He⁺ beside a point charge of −3 at a separation of 6, lowest π state: a lower bound from the local energy, built term by term

An electron moves around two fixed point charges on the z axis: A, of charge 2, at z = −3, and B, of charge −3, at z = 3. Its distances are a from A and b from B. E is the lowest level with angular momentum 1 about the z axis. In atomic units, without the constant Coulomb energy between A and B,
  H = −∇²/2 + V, with V = 3/b − 2/a.
A large variational calculation gives E ≈ −0.046065 (computed), and the continuum for this symmetry starts at 0. The task is to prove a lower bound without a basis set.

Use the prolate spheroidal coordinates λ = (a + b)/6 and μ = (a − b)/6, and let p = λ² − μ², so that λ ≥ 1, −1 ≤ μ ≤ 1 and V = λ/(3p) + 5μ/(3p). The lowest state is unique and has no nodes beyond those that its symmetry forces, so it is χ times a function of λ and μ, where χ = x + iy. As ∇²χ = 0, ∇²(χf) = χΔf, where Δf = ∇²f + 2∇χ·∇f/χ. Then
  |∇λ|² = (λ² − 1)/(9p), |∇μ|² = (1 − μ²)/(9p), ∇λ·∇μ = 0, Δλ = 4λ/(9p), Δμ = −4μ/(9p).

The local energy of φ = χ exp(−S) is
  W = Hφ/φ = V + ΔS/2 − |∇S|²/2.
For any state ψ of this form, integration by parts gives ⟨ψ|H − W|ψ⟩ = ∫|∇ψ − ψ∇φ/φ|²/2 ≥ 0, so E ≥ inf W (Barta's inequality). Here S must be finite inside the region. It may have cusps, but no kink across a surface, which would add a delta function to W. W is concave in the coefficients of S, so optimizing them is a convex problem with one constraint for each configuration, and only a few constraints are active. Adding a multiple of f to S changes W at the rate Δf/2 − ∇S·∇f. It can raise the best bound by at most its coefficient times the sum of these rates, weighted by the active constraints' Lagrange multipliers. Limits are for ε → 0⁺. Where W diverges, the constraint is that its leading coefficient is not negative, and the rates are those of that coefficient. The rates use the printed coefficients. Multipliers and optimized values are only computed. The multipliers add up to 1, apart from those where W diverges, and negligible ones are left out. “Proved” means that W ≥ the bound, with its denominators cleared, was verified rigorously for all configurations by Bernstein subdivision. Proved bounds are rounded down, and the gaps and their percentages come from the bounds and E as printed.

Start with S = αλ + βμ, for which
  W = −α²(λ² − 1)/(18p) − β²(1 − μ²)/(18p) + (2α + 3)λ/(9p) + (15 − 2β)μ/(9p).
With β = 3.8 and α = 2.3, E ≥ −0.3 is proved, which leaves a gap of 0.25 to the computed E.
At the optimum, the active constraints are:
  (1) λ = 1/ε + 1, μ = 1 (far away, on the axis, on the side of B): W → −α²/18, multiplier 0.68
  (2) λ = 1, μ = −0.77 (between A and B, 0.69 from A): W = −β²/18 + 20000α/36639 + 15400β/36639 − 9500/4071, multiplier 0.32
Constraint (2) lies on λ = 1, where
  W = −β²/18 + (2α + 3)/(9(1 − μ²)) + (15 − 2β)μ/(9(1 − μ²)).

Each new term comes from a scan of simple ones, with constants sized from the variational wave function. Every candidate in turn is added, with all the coefficients roughly optimized, and one is picked by how much of the gap it closes, with a penalty for a long Δf. The other candidates shown are sampled afterwards, favouring those that gain, but leaving out any that beat it or nearly tie. Pairs of the candidates shown are tried too, though some may be skipped. A pair is kept only if it looks clearly better than those tried that include the term picked and have no tiny coefficient. The search also tries dropping a term that it added earlier, or changing any constant in it. These tries are reported only when they are adopted.

Round 1. About 45 candidates are tried for a term γf, including these:
  f = ln(3 + λ + μ), Δf = (4(λ − μ)/(3 + λ + μ) + (μ² − λ²)/(3 + λ + μ)²)/(9p).
  f = ln(1 + λ²), Δf = (2(5λ² − 1)/(1 + λ²) + 4(λ² − λ⁴)/(1 + λ²)²)/(9p).
  f = ln(3 + λ²), Δf = (2(5λ² − 1)/(3 + λ²) + 4(λ² − λ⁴)/(3 + λ²)²)/(9p).
  f = 1/λ, Δf = −2(1/λ³ + 1/λ)/(9p).
  f = ln(2 + λ), Δf = (4λ/(2 + λ) − (λ² − 1)/(2 + λ)²)/(9p).
  f = λμ², Δf = 2(λ − 3λμ²)/(9p).
With all the coefficients optimized again:
  f | rates at (1), (2) | weighted sum | best γ | bound
  ln(3 + λ + μ) | 0, 0.16 | 0.051 | 7.4 | −0.089
  ln(1 + λ²) | 0, 0.55 | 0.18 | 2.3 | −0.069
  ln(3 + λ²) | 0, 0.27 | 0.086 | 2.8 | −0.150
  1/λ | 0, −0.55 | −0.18 | −2.2 | −0.101
  ln(2 + λ) | 0, 0.18 | 0.058 | 6.0 | −0.058
  λμ² | −0.26, 0.44 | −0.036 | no gain (meaning under about 1% of what is left to gain)
Keep ln(2 + λ), so that S = αλ + βμ + γ ln(2 + λ).
With γ = 5.9, β = 3.45 and α = 0.76, E ≥ −0.0583 is proved, which leaves a gap of 0.012.
At the optimum, the active constraints are:
  (1) λ = 1.71, μ = −0.75 (2.9 from A): multiplier 0.91
  (2) λ = 1, μ = −0.75 (between A and B, 0.75 from A): W = −β²/18 + 32α/63 + 8β/21 + 32γ/189 − 44/21, multiplier 0.09

Round 2. About 40 candidates are tried for a term δf, including these:
  f = 1/(3 − μ), Δf = (2(1 − μ²)/(3 − μ)³ − 4μ/(3 − μ)²)/(9p).
  f = ln(3 + λ − μ), Δf = (4(λ + μ)/(3 + λ − μ) + (μ² − λ²)/(3 + λ − μ)²)/(9p).
  f = ln(1.3 + μ), Δf = ((μ² − 1)/(1.3 + μ)² − 4μ/(1.3 + μ))/(9p).
  f = ln(2 + μ), Δf = ((μ² − 1)/(2 + μ)² − 4μ/(2 + μ))/(9p).
With all the coefficients optimized again:
  f | rates at (1), (2) | weighted sum | best δ | bound
  1/(3 − μ) | 0.00036, 0.0019 | 0.00050 | 21 | −0.0470
  ln(3 + λ − μ) | −0.0113, 0.105 | −0.00083 | −3.2 | −0.0570
  ln(1.3 + μ) | −0.035, −0.19 | −0.049 | −0.12 | −0.0533
  ln(2 + μ) | −0.0069, −0.037 | −0.0096 | −0.89 | −0.0508
Keep 1/(3 − μ), so that S = αλ + βμ + γ ln(2 + λ) + δ/(3 − μ).
With δ = 20.9, γ = 5.9, β = 2.033 and α = 0.695, E ≥ −0.047 is proved, which leaves a gap of 0.00094.
At the optimum, the active constraints are:
  (1) λ = 1.73, μ = −0.82 (2.7 from A): multiplier 0.66
  (2) λ = 1.74, μ = −0.36 (4.1 from A): multiplier 0.27
  (3) λ = 1, μ = −0.82 (between A and B, 0.54 from A): multiplier 0.07

Round 3. About 35 candidates are tried for a term ηf, including these:
  f = ln(10 + λ² − μ²), Δf = (4(λ² − μ² − λ⁴ + μ⁴)/(10 + λ² − μ²)² − 2(2 − 5λ² − 5μ²)/(10 + λ² − μ²))/(9p).
  f = ln(3 + λ − μ).
  f = 1/(1.3 + μ), Δf = (4μ/(1.3 + μ)² + 2(1 − μ²)/(1.3 + μ)³)/(9p).
  f = 1/λ.
  f = ln(2 − μ²), Δf = (2(5μ² − 1)/(2 − μ²) + 4(μ⁴ − μ²)/(2 − μ²)²)/(9p).
  f = 1/λ², Δf = −2(3/λ⁴ + 1/λ²)/(9p).
With all the coefficients optimized again:
  f | rates at (1), (2), (3) | weighted sum | best η | bound
  ln(10 + λ² − μ²) | −0.00870, −0.0168, 0.146 | −0.000058 | no gain
  ln(3 + λ − μ) | −0.0155, 0.00939, 0.103 | −0.00048 | no gain
  1/(1.3 + μ) | 0.037, 0.16, 0.26 | 0.086 | 0.00020 | −0.04695
  1/λ | 0.036, 0.029, −0.68 | −0.016 | −0.067 | −0.04621
  ln(2 − μ²) | 0.0061, −0.060, 0.043 | −0.0092 | −0.0023 | −0.04695
  1/λ² | 0.052, 0.042, −1.4 | −0.052 | −0.023 | −0.04626
Keep 1/λ, so that S = αλ + βμ + γ ln(2 + λ) + δ/(3 − μ) + η/λ.
With η = −0.07, δ = 20.88, γ = 5.24, β = 2.0336 and α = 0.851, E ≥ −0.046216 is proved, which leaves a gap of 0.00015.

So far, S = 0.851λ + 2.0336μ + 5.24 ln(2 + λ) + 20.88/(3 − μ) − 0.07/λ
gives E ≥ −0.046216. The gap is 0.059% of the first one, and 0.33% of the binding energy. Optimized, all the terms give −0.046209, and leaving out one that was added earlier would give:
  without ln(2 + λ): −0.091
  without 1/(3 − μ): −0.0574

The search went further. Those steps are left out, as each gained little or was not proved, but they did lead to a better bound. The best one proved is E ≥ −0.046175, which leaves a gap of 0.00011, and comes from
  S = 0.8508λ + 2.03514μ + 5.24 ln(2 + λ) + 20.996/(3 − μ) − 0.07/λ + 0.00036μ⁶ + 0.0046 ln(0.2 + μ²).